A gap by homotopy, when a simple bound is too crude: two C–N π bonds and one lone pair of the thiocyanate ion

The thiocyanate ion (CNS⁻, SMILES N#C[S-]). It lies along z. Bond lengths in Å: N–C 1.16. We keep 6 electrons in 5 localized RHF/6-31G* orbitals, and freeze the other 24. Filled in the mean field: 1 = πx(N–C), 2 = πy(N–C), 3 = py(S). Empty: 4 = πx*(N–C), 5 = πy*(N–C).
H = Σ h_pq E_pq + ½ Σ (pq|rs) (E_pq E_rs − δ_qr E_ps), where E_pq = a†_p↑ a_q↑ + a†_p↓ a_q↓. It is defined by these rounded integrals, in millihartree, with h_pq = h_qp and (pq|rs) = (qp|rs) = (rs|pq). Any others are small, and are set to zero.
h11 = −2204, h22 = −2205, h33 = −1505, h44 = −1793, h55 = −1782, h14 = −30, h23 = −57, h25 = −24, h35 = 175
(11|11) = 533, (11|22) = 489, (11|33) = 229, (11|44) = 507, (11|55) = 471, (22|22) = 533, (22|33) = 233, (22|44) = 471, (22|55) = 507, (33|33) = 434, (33|44) = 266, (33|55) = 275, (44|44) = 525, (44|55) = 484, (55|55) = 525
(12|12) = 22, (13|13) = 1, (14|14) = 141, (15|15) = 14, (23|23) = 10, (24|24) = 14, (25|25) = 141, (34|34) = 3, (35|35) = 33, (45|45) = 20
(11|14) = 44, (11|23) = −8, (11|25) = 38, (11|35) = −61, (22|14) = 38, (22|23) = −10, (22|25) = 44, (22|35) = −68, (33|14) = −43, (33|23) = 14, (33|25) = −46, (33|35) = 47, (44|14) = 3, (44|23) = 1, (44|25) = 5, (44|35) = −55, (55|14) = 5, (55|23) = 2, (55|25) = 3, (55|35) = −62
(12|13) = −1, (12|15) = 3, (12|24) = 3, (12|34) = −4, (12|45) = 18, (13|15) = −3, (13|24) = −3, (14|23) = −27, (14|25) = 113, (14|35) = −8, (15|24) = 14, (15|45) = −1, (23|25) = −34, (24|45) = −1, (25|35) = −7, (34|45) = −4

The aim is a proved window on the lowest singlet level of one symmetry, starting from an operator below H whose levels can be written down. The exact low levels and their states were computed first, by diagonalization. No proof relies on them, but they were used to pose the problem, and help to choose the symmetry, where to start, which bounds to try or keep and when to stop. A ket such as |22u0d⟩ is the normalized, spin-adapted configuration with those occupations n1, n2, …, where u and d are single electrons that raise and lower the running spin by ½ (Condon–Shortley phases, creators in orbital order). Numbers are shown rounded, so 0.00 need not be exactly zero, and bounds are rounded outwards. Any number whose inputs aren't all shown comes from unrounded values, and a list of the lowest or largest may stop within a tie.

Setting up
Every term of H conserves the parity of n1 + n4. E₁ ≤ E₂ ≤ … are the levels of H on the 28 singlet configurations of 6 electrons with n1 + n4 even.
Measure energies from ⟨22200|H|22200⟩ = 2h11 + 2h22 + 2h33 + (11|11) + (22|22) + (33|33) + 4(11|22) + 4(11|33) + 4(22|33) − 2(12|12) − 2(13|13) − 2(23|23) = −2·2204 − 2·2205 − 2·1505 + 533 + 533 + 434 + 4·489 + 4·229 + 4·233 − 2·22 − 2 − 2·10 = −6590. The mean field of |22200⟩, F_pq = h_pq + Σ_r n_r [(pq|rr) − ½(pr|rq)], has F11 = −258, F22 = −260, F33 = −158, F44 = 537, F55 = 536 and F23 = −68, with the rest at most 1 in size.
The lowest diagonal energies:
  |22200⟩ at 0
  ⟨22u0d|H|22u0d⟩ = F55 − F33 − (33|55) + 2(35|35) = 536 + 158 − 275 + 2·33 = 485 (py(S) → πy*)
  ⟨u22d0|H|u22d0⟩ = F44 − F11 − (11|44) + 2(14|14) = 537 + 258 − 507 + 2·141 = 570 (πx → πx*)
  |2u20d⟩ at 571, |02202⟩ at 790

A trial state for E₁
Let ψ be the normalized lowest state in a trial space of selected configurations, with the mean μ (an upper bound), the residual r = (H − μ)ψ and the variance σ² = |r|². Select |22200⟩. Then μ = 0.0 and σ² = 87100. Adding a configuration f, with residual r and Δ = H_ff − μ, should lower μ by the second-order gain √(Δ²/4 + r²) − Δ/2 ≈ r²/Δ. Each addition cancels its share of σ², but brings new residuals.
Candidates to add:
  |22002⟩: r = 33, Δ = 1313, gain 0.83, share 1%
  |20202⟩ (πy² → πy*²): r = 141, Δ = 904, gain 21, share 23%
  |uu2dd⟩ (πx πy → πx* πy*): r = −171, Δ = 1031, gain 28, share 34%
  |ud2ud⟩: r = −127, Δ = 805, gain 20, share 19%
  |02220⟩ (πx² → πx*²): r = 141, Δ = 902, gain 22, share 23%
Add all but |22002⟩, the best four of these for μ. Then μ = −62.5 and σ² = 7390. If the first level is E and the second is at least β > μ, then ⟨(H − E)(H − β)⟩ ≥ 0 gives Temple's bound E ≥ μ − σ²/(β − μ), whose last term is the loss.

Dropping every square
For any occupations ν, put ρ_pp = n_p − ν_p and, for p < q, ρ_pq = E_pq + E_qp. With a and b running over these pairs, H = c + Σ u_a ρ_a + W, where W = ½ Σ (a|b) ρ_a ρ_b and u_pq = h_pq + Σ_r [ν_r (pq|rr) − ½(pr|rq)]. Any part of W with a positive definite matrix is a sum of squares and can be dropped, as in Onsager's argument.
Take ν from |22200⟩, so that u_pq = F_pq + ½ Σ_r (ν_r − 1)(pr|rq):
  u11 = −258 + ½(533 + 22 + 1 − 141 − 14) = −57.5
  u22 = −260 + ½(22 + 533 + 10 − 14 − 141) = −55
  u33 = −158 + ½(1 + 10 + 434 − 3 − 33) = 46.5
  u44 = 537 + ½(141 + 14 + 3 − 525 − 20) = 343.5
  u55 = 536 + ½(14 + 141 + 33 − 20 − 525) = 357.5
  u14 = 1 + ½(44 + 3 − 3 + 1) = 23.5
  u25 = 1 + ½(3 + 44 + 1 − 3) = 23.5
  u35 = 1 + ½(−3 − 34 + 47 + 4 + 62) = 39
  u23 = −63
There W has the mean ½ Σ (pq|pq)⟨ρ_pq²⟩ = 141 + 14 + 14 + 141 + 3 + 33 = 346, so c = −346. The rounded matrix (a|b) is positive definite, by an exact check, once 0.5 is added to each (pq|pq) with p < q. As ρ_pq² ≤ 4, this shows that W ≥ −½·0.5·4·10 = −10. That leaves the one-electron operator −224 + Σ u_pq E_pq. Rotating the orbitals within each symmetry to diagonalize u turns its diagonal into −58.9, −88.4, 74.5, 344.9 and 362.9. The lowest fillings in this sector:
  22200, one singlet: −224 − 2·58.9 − 2·88.4 + 2·74.5 = −369.6
  22101, one singlet: −369.6 − 74.5 + 362.9 = −81.2
  12210, one singlet: −369.6 + 58.9 + 344.9 = 34.2
  21201, one singlet: −369.58 + 88.42 + 362.92 = 81.8
  22020, one singlet: −369.6 − 2·74.5 + 2·344.9 = 171.2
  22002, one singlet: −369.58 − 2·74.502 + 2·362.918 = 207.25
So E₁ ≥ −370, E₂ ≥ −82, E₄ ≥ 81 and E₅ ≥ 171. With β = −82, which isn't above μ, there's no bound yet.

Putting the squares back gradually
Call that one-electron operator B. As V = H − B ≥ 0, every level of H(s) = B + sV rises with s. So start from a level of B that is high enough, and raise s, so that the level below rises towards it. A lower bound on that level there holds for all larger s, which leaves one level fewer to follow (Goerisch's and Plum's homotopy).
The eigenvalues θ₁ ≤ θ₂ ≤ … of H in a trial space of selected configurations (Ritz values) bound the levels from above. Their unit vectors φ_k, with the largest coefficient positive, have residuals r_k = (H − θ_k)φ_k outside that space. Lehmann's bound is Temple's for m states at once. If level m + 1 is at least β > θ_m, then levels 1 to m are at least the eigenvalues, in order, of the matrix L_kl = θ_k δ_kl − r_k·r_l/√((β − θ_k)(β − θ_l)). For every s, select the 24 configurations with at most three electrons moved from |22200⟩. Each bound is L's top eigenvalue. At each stage, scan all the remaining s up to 1, in steps of 0.02, and take the one with the highest bound plus 15s, which favours long steps. The rows show that s, up to two others near it and the one nearest the estimate. The homotopy was run from each of B's levels 3 to 8, in each of two trial spaces. The run below was picked, among those of at most four stages that raise s at least twice, for a wide gap at a low cost. A run with more stages reached β = 189 (computed).
At s = 0, θ₄ = 82 belongs to 0.88|2u20d⟩ + 0.43|22u0d⟩ + …, in which ⟨V⟩ = 514. So it should reach β = 171 near s = 89/514 = 0.17. From the scan:
  s = 0.02: θ₄ = 92.2, L44 = 92.2 − 0.289/78.8 = 92.2, level 4 ≥ 92
  s = 0.1: θ₄ = 137.4, L44 = 137.4 − 23.0/33.6 = 136.7, level 4 ≥ 136
  s = 0.14: θ₄ = 161.4, L44 = 161.42 − 48.4/9.58 = 156.4, level 4 ≥ 156
  s = 0.18: θ₄ = 186.0, too far
Take s = 0.14, so E₄ ≥ 156.
At s = 0.14, θ₃ = 102 belongs to 0.89|u22d0⟩ − 0.31|2u20d⟩ + …, in which ⟨V⟩ = 422. So it should reach β = 156 near s = 0.14 + 54/422 = 0.27. From the scan:
  s = 0.18: θ₃ = 118.2, L33 = 118.2 − 0.774/37.8 = 118.2, level 3 ≥ 118
  s = 0.26: θ₃ = 149.6, L33 = 149.55 − 2.35/6.45 = 149.2, level 3 ≥ 149
  s = 0.3: θ₃ = 164.8, too far
Take s = 0.26, so E₃ ≥ 149.
At s = 0.26, θ₂ = 54 belongs to 0.84|22u0d⟩ − 0.48|2u20d⟩ + …, in which ⟨V⟩ = 454. So it should reach β = 149 near s = 0.26 + 95/454 = 0.47. From the scan:
  s = 0.4: θ₂ = 113.9, L22 = 113.9 − 64.3/35.1 = 112.1, level 2 ≥ 112
  s = 0.46: θ₂ = 138.0, L22 = 138.0 − 95.3/11.0 = 129.3, level 2 ≥ 129
  s = 0.48: θ₂ = 145.8, L22 = 145.77 − 106.9/3.23 = 112.7, level 2 ≥ 112
Take s = 0.46, so E₂ ≥ 129.

Closing the window on E₁
With β = 129, E₁ ≥ −62.5 − 7390/191.5 = −101.1. From here, aim for a window of at most 5 on E₁.

Improving the trial state for E₁
The largest |r| are 61 on |00222⟩, 31 on |22002⟩ and 23 on |0u22d⟩. Totals above each cut:
  above 30: two configurations, gain 2.6, share 64%
  above 20: four configurations, gain 3.3, share 78%
  above 10: 12 configurations, gain 5.0, share 98%
  above 3: 16 configurations, gain 5.2, share 99.8%
This step's goal is to bring the window on E₁ below 4.6. Of the cuts on |r| that were tried (50, 30, 20 and 10), take the highest that meets the goal. Add all above 10, which takes the trial space from five to 17 configurations. Then μ = −67.04 and σ² = 188. So E₁ ≥ −67.045 − 188/196 = −68.01.

Result
So E₁ lies in [−68.01, −67.04], a window of 0.97. Diagonalization gives E₁ = −67.167 and E₂ = 325 (computed).

A second case: two C–N π bonds and one C–S σ bond of the thiocyanate ion with its N–C bond stretched to 1.35 Å

The thiocyanate ion (CNS⁻, SMILES N#C[S-]), with its N–C bond stretched from 1.16 to 1.35 Å. It lies along z. Bond lengths in Å: C–S 1.62. We keep 6 electrons in 6 localized RHF/6-31G* orbitals, and freeze the other 24. Filled in the mean field: 1 = σ(C–S), 2 = πx(N–C), 3 = πy(N–C). Empty: 4 = πx*(N–C), 5 = πy*(N–C), 6 = σ*(C–S).
Now H has these integrals:
h11 = −2705, h22 = −2260, h33 = −2260, h44 = −2029, h55 = −2029, h66 = −1509, h16 = −335, h24 = 66, h35 = 66
(11|11) = 693, (11|22) = 337, (11|33) = 337, (11|44) = 423, (11|55) = 423, (11|66) = 565, (22|22) = 500, (22|33) = 460, (22|44) = 469, (22|55) = 437, (22|66) = 300, (33|33) = 500, (33|44) = 437, (33|55) = 469, (33|66) = 300, (44|44) = 493, (44|55) = 456, (44|66) = 378, (55|55) = 493, (55|66) = 378, (66|66) = 526
(12|12) = 16, (13|13) = 16, (14|14) = 31, (15|15) = 31, (16|16) = 119, (23|23) = 20, (24|24) = 140, (25|25) = 13, (26|26) = 8, (34|34) = 13, (35|35) = 140, (36|36) = 8, (45|45) = 19, (46|46) = 24, (56|56) = 24
(11|16) = 72, (11|24) = −114, (11|35) = −114, (22|16) = 70, (22|24) = 53, (22|35) = 46, (33|16) = 70, (33|24) = 46, (33|35) = 53, (44|16) = 88, (44|24) = −7, (44|35) = −4, (55|16) = 88, (55|24) = −4, (55|35) = −7, (66|16) = 33, (66|24) = −94, (66|35) = −94
(12|14) = −21, (12|26) = 9, (12|46) = −18, (13|15) = −21, (13|36) = 9, (13|56) = −18, (14|26) = −14, (14|46) = 24, (15|36) = −14, (15|56) = 24, (16|24) = −37, (16|35) = −37, (23|25) = 4, (23|34) = 4, (23|45) = 16, (24|35) = 114, (25|34) = 13, (25|45) = −2, (26|46) = −12, (34|45) = −2, (36|56) = −12

The aim is a proved window on the lowest singlet level of one symmetry, starting from an operator below H whose levels can be written down. Again the exact levels and states were used to pose the problem, and help to choose the symmetry, where to start, which bounds to try or keep and when to stop.

Setting up
Every term of H conserves the parity of n2 + n4 and of n3 + n5. E₁ ≤ E₂ ≤ … are the levels of H on the 55 singlet configurations of 6 electrons with n2 + n4 even and n3 + n5 even.
Measure energies from ⟨222000|H|222000⟩ = 2h11 + 2h22 + 2h33 + (11|11) + (22|22) + (33|33) + 4(11|22) + 4(11|33) + 4(22|33) − 2(12|12) − 2(13|13) − 2(23|23) = −2·2705 − 2·2260 − 2·2260 + 693 + 500 + 500 + 4·337 + 4·337 + 4·460 − 2·16 − 2·16 − 2·20 = −8325. The mean field of |222000⟩ has F11 = −696, F22 = −202, F33 = −202, F44 = 445, F55 = 445 and F66 = 686, with the rest at most 1 in size.
The lowest diagonal energies:
  |222000⟩ at 0
  ⟨22u0d0|H|22u0d0⟩ = F55 − F33 − (33|55) + 2(35|35) = 445 + 202 − 469 + 2·140 = 458 (πy → πy*)
  ⟨2u2d00|H|2u2d00⟩ = F44 − F22 − (22|44) + 2(24|24) = 445 + 202 − 469 + 2·140 = 458 (πx → πx*)
  |220200⟩ at 565

A trial state for E₁
Select |222000⟩. Then μ = 0.0 and σ² = 111000.
Candidates to add:
  |220020⟩ (πy² → πy*²): r = 140, Δ = 691, gain 27, share 18%
  |2uudd0⟩ (πx πy → πx* πy*): r = −175, Δ = 818, gain 36, share 28%
  |2udud0⟩: r = −127, Δ = 590, gain 26, share 15%
  |202200⟩ (πx² → πx*²): r = 140, Δ = 691, gain 27, share 18%
  |u2d0ud⟩: r = 51, Δ = 1176, gain 2.2, share 2%
  |022002⟩ (σ² → σ*²): r = 119, Δ = 1961, gain 7.2, share 13%
Add all but |u2d0ud⟩ and |022002⟩, the best four of these for μ. Then μ = −73.6 and σ² = 31200.

Dropping every square
Take ν from |222000⟩, so that u_pq = F_pq + ½ Σ_r (ν_r − 1)(pr|rq):
  u11 = −696 + ½(693 + 16 + 16 − 31 − 31 − 119) = −424
  u22 = −202 + ½(16 + 500 + 20 − 140 − 13 − 8) = −14.5
  u33 = −202 + ½(16 + 20 + 500 − 13 − 140 − 8) = −14.5
  u44 = 445 + ½(31 + 140 + 13 − 493 − 19 − 24) = 269
  u55 = 445 + ½(31 + 13 + 140 − 19 − 493 − 24) = 269
  u66 = 686 + ½(119 + 8 + 8 − 24 − 24 − 526) = 466.5
  u24 = 0 + ½(−21 + 53 + 4 + 7 + 2 + 12) = 28.5
  u35 = 0 + ½(−21 + 4 + 53 + 2 + 7 + 12) = 28.5
  u16 = 3.5
There W has the mean ½ Σ (pq|pq)⟨ρ_pq²⟩ = 31 + 31 + 119 + 140 + 13 + 8 + 13 + 140 + 8 = 503, so c = −503. The rounded matrix (a|b) is positive definite, by an exact check, once 0.5 is added to each (pq|pq) with p < q. As ρ_pq² ≤ 4, this shows that W ≥ −½·0.5·4·15 = −15. That leaves the one-electron operator 388 + Σ u_pq E_pq. Rotating the orbitals within each symmetry to diagonalize u turns its diagonal into −424.0, −17.3, −17.3, 271.8, 271.8 and 466.5. The lowest fillings in this sector:
  222000, one singlet: 388 − 2·424.0 − 2·17.34 − 2·17.34 = −529.4
  221010, one singlet: −529.4 + 17.34 + 271.84 = −240.2
  212100, one singlet: −529.4 + 17.34 + 271.84 = −240.2
  220200, one singlet: −529.4 + 2·17.34 + 2·271.84 = 49.0
  220020, one singlet: −529.374 + 2·17.337 + 2·271.837 = 48.97
So E₁ ≥ −530, E₂ ≥ −241, E₃ ≥ −241 and E₄ ≥ 48. With β = −241, which isn't above μ, there's no bound yet.

Putting the squares back gradually
For every s, select the 36 configurations with at most three electrons moved from |222000⟩. The homotopy was run from each of B's levels 3 to 8, in each of three trial spaces. The run below was picked, among those of at most four stages that raise s at least twice, for a wide gap at a low cost. A run with a larger trial space reached β = 13 (computed).
At s = 0, θ₃ = −240 belongs to 0.67|22u0d0⟩ + 0.67|2u2d00⟩ + …, in which ⟨V⟩ = 965. So it should reach β = 48 near s = 288/965 = 0.30. From the scan:
  s = 0.2: θ₃ = −61.3, L33 = −61.3 − 53.9/109 = −61.8, level 3 ≥ −62
  s = 0.3: θ₃ = 19.2, L33 = 19.2 − 138/28.8 = 14.4, level 3 ≥ 14
  s = 0.32: θ₃ = 34.7, L33 = 34.7 − 189/13.3 = 20.5, level 3 ≥ 20
Take s = 0.32, so E₃ ≥ 20.
At s = 0.32, θ₂ = −83 belongs to 0.71|22u0d0⟩ − 0.71|2u2d00⟩ + …, in which ⟨V⟩ = 468. So it should reach β = 20 near s = 0.32 + 103/468 = 0.54. From the scan:
  s = 0.48: θ₂ = −9.6, L22 = −9.6 − 39.3/29.6 = −10.9, level 2 ≥ −11
  s = 0.52: θ₂ = 8.4, L22 = 8.4 − 58.0/11.6 = 3.4, level 2 ≥ 3
  s = 0.54: θ₂ = 17.3, L22 = 17.34 − 69.5/2.66 = −8.8, level 2 ≥ −9
  s = 0.56: θ₂ = 26.3, too far
Take s = 0.52, so E₂ ≥ 3.

Closing the window on E₁
With β = 3, E₁ ≥ −73.6 − 31230/76.6 = −482. From here, aim for a window of at most 5 on E₁.

Improving the trial state for E₁
The largest |r| are 115 on |022002⟩, 71 on |200220⟩ and 46 on |u2d0ud⟩. Totals above each cut:
  above 30: six configurations, gain 16, share 83%
  above 20: 12 configurations, gain 19, share 94%
  above 10: 22 configurations, gain 20, share 99.4%
  above 3: 32 configurations, gain 20, share 99.92%
This step's goal is to bring the window on E₁ below 4.6. Of the cuts on |r| that were tried (100, 50, 30, 20, 10 and 5), take the highest that meets the goal. Add all above 5, and then any whose new residuals are above it, which takes the trial space from five to 36 configurations. Then μ = −91.44 and σ² = 125. So E₁ ≥ −91.439 − 125/94.4 = −92.77.

Result
So E₁ lies in [−92.77, −91.43], a window of 1.34. Diagonalization gives E₁ = −91.509 and E₂ = 216 (computed).